A particle in a convex hexagon

The vertices are A(0, 0), B(4, 0), C(5, 1), D(2, 3), E(1, 3) and F(0, 2). Bound the lowest eigenvalue λ of the continuum −∇² with hard walls.

Bounds are rounded outwards (lower ones down, upper ones up), and mean energies are rounded up. Gaps and errors come from the printed bounds.

Each side has a linear function d that vanishes on it, and a point's distance from it is d/|∇d|.

side | function | length | value at (3/2, 3/2) | length/distance
AB | d₁ = y | 4 | 3/2 | 8/3
BC | d₂ = y + 4 − x | √2 | 4 | 1/2
CD | d₃ = 13 − 2x − 3y | √13 | 11/2 | 26/11
DE | d₄ = 3 − y | 1 | 3/2 | 2/3
EF | d₅ = x + 2 − y | √2 | 2 | 1
FA | d₆ = x | 2 | 3/2 | 4/3

The area is S = 11, the perimeter P = 13.434, and the last column adds up to Q = 8.5303. As 5d₁ + d₃ + 2d₅ = 17, the inradius is R ≤ 17/(5 + √13 + 2√2) ≤ 1.487. With j = 2.4048255… the first zero of J₀, the classical inequalities for convex regions give:

name | inequality | bound
Hersch | λ ≥ (π/2R)² | 1.115
Makai | λ ≥ (πP/4S)² | 0.9200
Faber–Krahn | λ ≥ πj²/S | 1.651
Pólya–Szegő | λ ≤ j²Q/2S | 2.243
Pólya | λ ≤ (πP/2S)² | 3.681

Next, |∇ψ|² = (5/6)(∂yψ)² + (1/10)(2∂xψ + ∂yψ)² + (1/15)(3∂xψ − ∂yψ)². The longest chords in these directions are 3×(0, 1) (between E and (1, 0)), (13/7)×(2, 1) (between A and (26/7, 13/7)) and (3/2)×(3, −1) (between F and (9/2, 1/2)). On a chord t×v, the squared derivative along v costs at least π²/t², so λ ≥ π²(5/54 + 49/1690 + 4/135) ≥ 1.492.

Barta's bound is the infimum of −∇²φ/φ for a positive φ. With φ = d₁^0.9 d₂^0.1 d₃ d₅^0.5 d₆^0.6 that ratio is

0.09/d₁² + 0.18/d₂² + 0.5/d₅² + 0.24/d₆² − 0.18/(d₁d₂) + 5.4/(d₁d₃) + 0.9/(d₁d₅) + 0.2/(d₂d₃) + 0.2/(d₂d₅) + 0.12/(d₂d₆) − 1/(d₃d₅) + 2.4/(d₃d₆) − 0.6/(d₅d₆).

Exact Bernstein coefficients on 10 triangles show it to be at least 1.25. At (1.5, 1.6), where d = (1.6, 4.1, 5.2, 1.4, 1.9, 1.5), it is 1.259. This bound is below Faber–Krahn's.

Crouzeix–Raviart elements prove λ₂ ≥ 3.82, so Temple's bound is mean − variance/(3.82 − mean). The trial states are d₁d₂d₃d₄d₅d₆ times a polynomial. The mean energy and variance below belong to the polynomial that is best for Temple, and Rayleigh's upper bound has its own.

degree | terms | mean | variance | Temple | Rayleigh | gap/Rayleigh | time
0 | 1 | 2.360 | 1.95 | 1.024 | 2.360 | 57% | 8 ms
1 | 3 | 2.170 | 1.2475 | 1.413 | 2.126 | 34% | 10 ms
2 | 6 | 2.116 | 0.987 | 1.536 | 2.032 | 24% | 10 ms
4 | 15 | 2.2543 | 0.876 | 1.694 | 1.994 | 15% | 20 ms
6 | 28 | 2.265 | 0.776 | 1.765 | 1.983 | 11% | 40 ms
8 | 45 | 2.252 | 0.699 | 1.806 | 1.9801 | 8.8% | 60 ms

Lehmann–Goerisch with 581 quintic finite-element functions gives 1.978198 ≤ λ ≤ 1.978203. Measured from the latter, Temple's error at degree 8 is about 91 times Rayleigh's. At D, with 146.3°, ψ grows as r^1.23, but these polynomials as r².